A particle in a heptomino

· · · A ·
B C D E F
· G · · ·

A to G are unit squares. Bound the lowest eigenvalue λ of the continuum −∇² in the lettered region, with ψ = 0 on its walls. Where is the coarse lower bound's slack?

Bounds are rounded outwards (lower ones down, upper ones up). Gaps come from the printed bounds.

Enlarging the region lowers λ, so the enclosing 5×3 box gives λ ≥ π²(1/25 + 1/9) ≥ 1.491. Rounding it into a disc of the same area 7 also lowers it (Faber–Krahn), so λ ≥ 2.4048²π/7 ≥ 2.595. Along a wall-to-wall chord of length ℓ, the kinetic energy is at least π²/ℓ² per unit probability. Summed over the axis-parallel chords through a point, 1/ℓ² is 1/25 + 1/4 = 29/100 in C and E; 1/25 + 1 = 26/25 in B, D and F; 1/4 + 1 = 5/4 in A and G. So λ ≥ 29π²/100 ≥ 2.862.

The inscribed 5×1 rectangle BCDEF gives λ ≤ 26π²/25 ≤ 10.27. A better trial state mixes the normalized ground states of three rectangles, each extended by zero: u₁ on BCDEF (5×1, level 10.27), u₂ on AE (1×2, level 12.34) and u₃ on CG (1×2, level 12.34). Where they overlap, (∫uᵢuⱼ, ∫∇uᵢ·∇uⱼ) is (0.273, 0.785) for u₁u₂ and u₁u₃. These are rounded to the safe side, and ψ = 2u₁ + u₂ + u₃ has ∫ψ² ≥ 8.184 and ∫|∇ψ|² ≤ 72.04, so λ ≤ 8.803.

Hersch's method gives each shared edge its own number p, and adds p∫ψ² over that edge to the energy on one side and −p∫ψ² on the other, which changes nothing in total. Each square then separates into intervals with these Robin coefficients at their ends (∞ at walls), and λ is at least the lowest square's level. The table gives each interval's two coefficients and its ground state, with rounded constants and coordinates measured within the square, and adds up the exact levels, each rounded down.

square | x ends: ground state | y ends: ground state | level ≥
A | (∞, ∞): sin(πx) | (−1.7, ∞): sinh(1.55(1−y)) | 9.86 − 2.42 = 7.44
B | (∞, −1.7): sinh(1.55x) | (∞, ∞): sin(πy) | −2.42 + 9.86 = 7.44
C | (1.7, 1.1): cos(1.49x − 0.85) | (1.7, ∞): sin(2.22(1−y)) | 2.21 + 4.94 = 7.15
D | (−1.1, −1.1): cosh(1.63x − 0.82) | (∞, ∞): sin(πy) | −2.67 + 9.86 = 7.19
E | (1.1, 1.7): cos(1.49x − 0.64) | (∞, 1.7): sin(2.22y) | 2.21 + 4.94 = 7.15
F | (−1.7, ∞): sinh(1.55(1−x)) | (∞, ∞): sin(πy) | −2.42 + 9.86 = 7.44
G | (∞, ∞): sin(πx) | (∞, −1.7): sinh(1.55y) | 9.86 − 2.42 = 7.44

Hence λ ≥ 7.15, set by C and E. Subdividing tightens this. Each row below uses the optimal p on its grid for the lower bound, and Rayleigh–Ritz with piecewise biquadratic functions for the upper one. Graded parts grow as 1:3:5:… from both ends.

parts per side | numbers p | functions | lower | upper | gap/upper | time
1 | 6 | 13 | 7.23 | 8.13 | 11% | 7 ms
2 equal | 40 | 81 | 7.34 | 8.00 | 8.3% | 10 ms
4 equal | 192 | 385 | 7.59 | 7.92 | 4.2% | 20 ms
8 equal | 832 | 1665 | 7.74 | 7.90 | 2.0% | 90 ms
8 graded | 832 | 1665 | 7.813 | 7.881 | 0.86% | 90 ms
16 graded | 3456 | 6913 | 7.858 | 7.878 | 0.25% | 0.4 s

The certificate's 7.15 closes 85% of the gap between the chords' 2.862 and the upper bound 7.878.

With undivided squares, the best p makes all 7 levels equal, and their Lagrange multipliers act as probabilities. On the best trial state the 7 inequalities have a total slack of 7.878 − 7.23 ≈ 0.65. The shares, uncertified, are:

square | multiplier | trial probability | slack
C, E (each) | 30.3% | 31.7% | 39.0%
D | 16.5% | 16.4% | 7.8%
A, G (each) | 7.7% | 6.4% | 4.1%
B, F (each) | 3.8% | 3.7% | 3.0%
sum as rounded | 100.1% | 100.0% | 100.0%